Two qubits, and one mode with anisotropic coupling

With Pauli matrices X, Y, Z and an untruncated oscillator a, in units of a's quantum,
H = 1.5(Z₁ + Z₂) + a†a + [(0.6(X₁ − X₂) + 0.3i(Y₁ − Y₂))a† + h.c.].
Bound the ground energy E from below, by sums of squares and by constraints on the ground state's moments.

Bounds are rounded outwards (lower ones down, upper ones up). Gaps and percentages come from the printed numbers, unless stated otherwise.

H is real and commutes with Z₁Z₂(−1)^(a†a) and the relabelling (2 → 1, 1 → 2, a → −a). A Ritz state with up to 10 quanta gives E ≤ −3.43396721, which is S ≈ 0.434 below the uncoupled level at −3.000. Dropping the square A†A with A = 0.6(X₁ − X₂) + 0.3i(Y₁ − Y₂) + a leaves −0.9 + 1.86(Z₁ + Z₂) + 0.72X₁X₂ + 0.18Y₁Y₂, so E ≥ −4.6590, a gap of 2.8 S.

Any other squares A†A may be dropped too, if what remains acts on the qubits alone. Letting A combine a, a† and qubit operators of the same symmetry gives −3.4756, closing 97% of that gap. Further terms in A, the best pair first, with the runners-up in brackets:
X₁X₂a and X₁X₂a†: −3.4394, 99.6% closed (in their place, the pair with Z₁Z₂a would reach about −3.4424 and that with Y₁Y₂a −3.4480).

Pruned and rounded, such a certificate is H = R + Σ Qᵢⱼvᵢ†vⱼ, with Q positive semidefinite and given by its lower triangle:
v = (X₁ − X₂, i(Y₁ − Y₂), a, a†),
Q = [0.44; −0.36, 0.35; 0.25, −0.05, 0.64; 0.35, −0.35, 0, 0.36].
Expanding reproduces H's terms with oscillators, here up to adjoints and relabelling:
X₁a: 0.25 + 0.35 = 0.6
iY₁a: 0.05 − 0.35 = −0.3
a†a: 0.64 + 0.36 = 1
What remains is R = −1.94 + 0.78(Z₁ + Z₂) + 0.88X₁X₂ + 0.7Y₁Y₂, whose lowest eigenvalue gives E ≥ −3.52. This short version closes 93% of the first gap.

Allowing every A that is linear in the oscillator is the same as minimizing ⟨H⟩ over moments of degree 2 with all ⟨A†A⟩ ≥ 0, and gives −3.43420. An eigenstate also has ⟨[H, O]⟩ = 0, which that optimum violates. Of the most violated cases, these four gain most, with shares from unrounded bounds:
[H, X₁a] = −0.6 + 0.3Z₁ + 0.6X₁X₂ + 0.3iX₁Y₂ − X₁a + 3iY₁a − 0.6(Z₁a² − Z₁a†a) has the mean 0.0022. Imposed alone, it closes 1.2% of what is left.
[H, iY₁Z₂a] = 0.3Z₂ + 0.3iY₁X₂ − 0.6(Y₁Y₂ + Z₁Z₂) + 3X₁Z₂a − iY₁Z₂a − 0.6i(Y₁X₂a² − Y₁X₂a†a) − 1.2(Y₁Y₂a² + Y₁Y₂a†a + Z₁Z₂a² + Z₁Z₂a†a) has the mean 0.0022. Imposed alone, it closes under 1% of what is left.
[H, X₁Z₂a] = −0.6Z₂ + 0.3(X₁X₂ + Z₁Z₂) + 0.6iX₁Y₂ − X₁Z₂a + 3iY₁Z₂a − 0.6(X₁X₂a² − X₁X₂a†a + Z₁Z₂a² − Z₁Z₂a†a) + 1.2i(X₁Y₂a² + X₁Y₂a†a) has the mean 9.9e-4. Imposed alone, it closes under 1% of what is left.
[H, iY₁a] = 0.3 − 0.6Z₁ + 0.6iY₁X₂ − 0.3Y₁Y₂ + 3X₁a − iY₁a − 1.2(Z₁a² + Z₁a†a) has the mean 9.9e-4. Imposed alone, it closes under 1% of what is left.
A ground state has ⟨O†[H, O]⟩ ≥ 0 as well, since O cannot lower its energy. One case limits the fourth moment:
O = a²: ⟨1.2(X₁a†²a − X₂a†²a) + 0.6i(Y₁a†²a − Y₂a†²a) + 2a†²a²⟩ ≤ 0.

In the table O runs over the products whose commutator fits the degree, and ⟨Oᵢ†[H, Oⱼ]⟩ is a positive matrix.
constraints | moments | lower bound | gap/S | time
degree 2: squares | 19 | −3.43420 | 5.4e-4 | 20 ms
and [H, O] | 19 | −3.434057 | 2.1e-4 | 10 ms
and O†[H, O] | 19 | −3.434057 | 2.1e-4 | 30 ms
degree 4: squares alone | 44 | −3.43420 | 5.4e-4 | 20 ms
and O†[H, O] for O = a² | 44 | −3.434013 | 1.1e-4 | 30 ms
and [H, O] | 44 | −3.433986 | 4.3e-5 | 40 ms
and O†[H, O] | 44 | −3.43396732* | 2.5e-7 | 0.1 s
*Proved, but the solver was too inaccurate to tell whether these constraints give more.
Squares of degree 4 alone gain nothing, as their quartic terms cannot cancel. The solver's residuals are bounded with the ground state's ‖aᵏψ‖ ≤ 1.8ᵏ, which follows from taking those powers for O. Maximizing ⟨H⟩ under the last row's constraints gives E ≤ −3.4339670 with no trial state.

With ⟨H⟩ held below the Ritz bound, the sixth row encloses these moments of the equal mixture of ground states:
moment | first row's optimum (uncertified) | proved
⟨Z₁⟩ | −0.882 | [−0.8826, −0.8824]
⟨X₁a⟩ | −0.302 | [−0.3013, −0.3011]
⟨iY₁a⟩ | 0.190 | [0.1897, 0.1899]
⟨a²⟩ | 0.249 | [0.2474, 0.2477]
⟨a†a⟩ | 0.165 | [0.1641, 0.1644]